Certified bond orders and charges of triafulvalene in the Hubbard model

The molecule is C₆H₄, with the SMILES C1=CC1=C1C=C1. Its six carbons, numbered in that order, have one π orbital each, and the seven bonds are 1–2–3–4–5–6, 1–3 and 4–6. The Hamiltonian is H = −t Σ hᵢⱼ + U Σ nᵢ↑nᵢ↓, where hᵢⱼ = Σσ (c†ᵢσ cⱼσ + h.c.) hops along a bond. Here t = 1 and U = 1, so energies are in units of t.

Consider the lowest state of this finite lattice model with six π electrons and total spin S = Sᶻ = 0, or the equal mixture if there are several. We bound its expectation values of 10 local operators X, such as h₁₂, n₃, n₁↑n₁↓ and S₁·S₂. A bond's order is ⟨hᵢⱼ⟩/2.

Bounds are rounded outwards (lower ones down, upper ones up). Ratios and percentages come from the printed numbers.

The Hückel levels are −2.414, −1.732, 0.414, 1 (twice) and 1.732, so six free electrons close a shell below a gap of 0.586. A Lanczos vector of spin 0 over 400 determinants shows that the lowest singlet has ⟨H⟩ ≤ −6.0741, against −5.9328 for the best determinant found, a correlation energy of 0.1413. So that singlet's ⟨X⟩ lies between the least and greatest values over all moments that obey its ceiling on ⟨H⟩, make ⟨A†B⟩ a positive semidefinite matrix, and have ⟨A†Z⟩ = 0 for Z = Σnᵢ − 6 and the total Sᶻ and S⁺. They are also invariant under spin rotations and the eight permutations of the atoms that preserve H. A and B run over 1, cᵢσ, nᵢ, nᵢ↑nᵢ↓, cᵢ↑cᵢ↓ and the spins Sᵢ and the families below, together with adjoints, spin-rotated images and i ↔ j.

level | added | moments | ⟨H⟩ ≥ | room under the ceiling | room/correlation energy | seconds for all X
1 | nᵢ↓cᵢ↑ on the 6 atoms | 48 | −6.2583 | 0.1842 | 130% | 1.8
2 | Sᶻᵢcⱼ↑ + S⁻ᵢcⱼ↓ on the 7 bonds; Sᶻᵢcₖ↑ + S⁻ᵢcₖ↓ on the 4 pairs i, k two bonds apart | 111 | −6.0925 | 0.0184 | 13% | 3.4
3 | nᵢcⱼ↑ on the 7 bonds; c†ᵢσ cⱼσ′ and cᵢσ cⱼσ′ on the 7 bonds; c†ⱼ↓cᵢ↑cᵢ↓ on the 7 bonds | 253 | −6.0749 | 0.0008 | 0.57% | 12
4 | stationarity conditions, ⟨[H, A†B]⟩ = 0, true of any eigenstate, for A and B of the form cᵢ↑ or nᵢ↓cᵢ↑ | 253 | −6.0748 | 0.0007 | 0.50% | 11

Each end of each interval on ⟨X⟩ has its own verified certificate.

X | free electrons | level 1 | level 2 | level 3 | level 4 | symmetry-averaged trial state
h₁₂ | 1.789 | [0.94, 1.84] | [1.631, 1.792] | [1.7317, 1.7593] | [1.7405, 1.7506] | 1.7474
h₁₃ | 0.577 | [0.47, 0.99] | [0.524, 0.629] | [0.5528, 0.5717] | [0.5599, 0.5656] | 0.5618
h₃₄ | 1.577 | [0.82, 1.74] | [1.463, 1.654] | [1.5652, 1.6002] | [1.5784, 1.5853] | 1.5832
h₁₂ − h₁₃ | 1.212 | [−0.03, 1.35] | [1.00, 1.27] | [1.1616, 1.2049] | [1.1749, 1.1907] | 1.1856
n₁ | 0.894 | [0.862, 1.057] | [0.889, 0.932] | [0.9036, 0.9116] | [0.9072, 0.9082] | 0.9075
n₃ | 1.211 | [0.88, 1.28] | [1.137, 1.221] | [1.1769, 1.1927] | [1.1837, 1.1855] | 1.1850
n₁↑n₁↓ | 0.200 | [0.071, 0.193] | [0.130, 0.172] | [0.1504, 0.1587] | [0.1543, 0.1550] | 0.1547
n₃↑n₃↓ | 0.367 | [0.08, 0.39] | [0.272, 0.348] | [0.3082, 0.3228] | [0.3146, 0.3166] | 0.3159
S₁·S₂ | −0.300 | [−0.63, 0.63] | [−0.426, −0.354] | [−0.3885, −0.3747] | [−0.3819, −0.3809] | −0.3814
S₁·S₃ | −0.031 | [−0.60, 0.60] | [−0.049, −0.020] | [−0.0290, −0.0252] | [−0.0277, −0.0264] | −0.0269

Level 1 proves that the interaction lowers ⟨n₁↑n₁↓⟩. Level 2 proves that bond 1–2 has a higher order than 1–3, that the interaction lowers ⟨S₁·S₂⟩, that atom 3 has a negative π charge and that atom 1 has a positive π charge. Subtracting level 4's intervals of h₁₂ and h₁₃ would give [1.1749, 1.1907], about the same as bounding the difference itself.

A worse trial state raises the ceiling. At level 3 the interval for h₁₃ then grows like this:

ceiling raised by | room | interval | width/√room
0 | 0.0008 | [0.5528, 0.5717] | 0.67
0.0007 | 0.0015 | [0.5490, 0.5755] | 0.68
0.002 | 0.0028 | [0.5438, 0.5806] | 0.70
0.01 | 0.0108 | [0.5251, 0.5987] | 0.71

From the first row to the third, the width goes as the room to the power 0.53, near the ½ expected if the least energy at fixed ⟨X⟩ is quadratic in ⟨X⟩.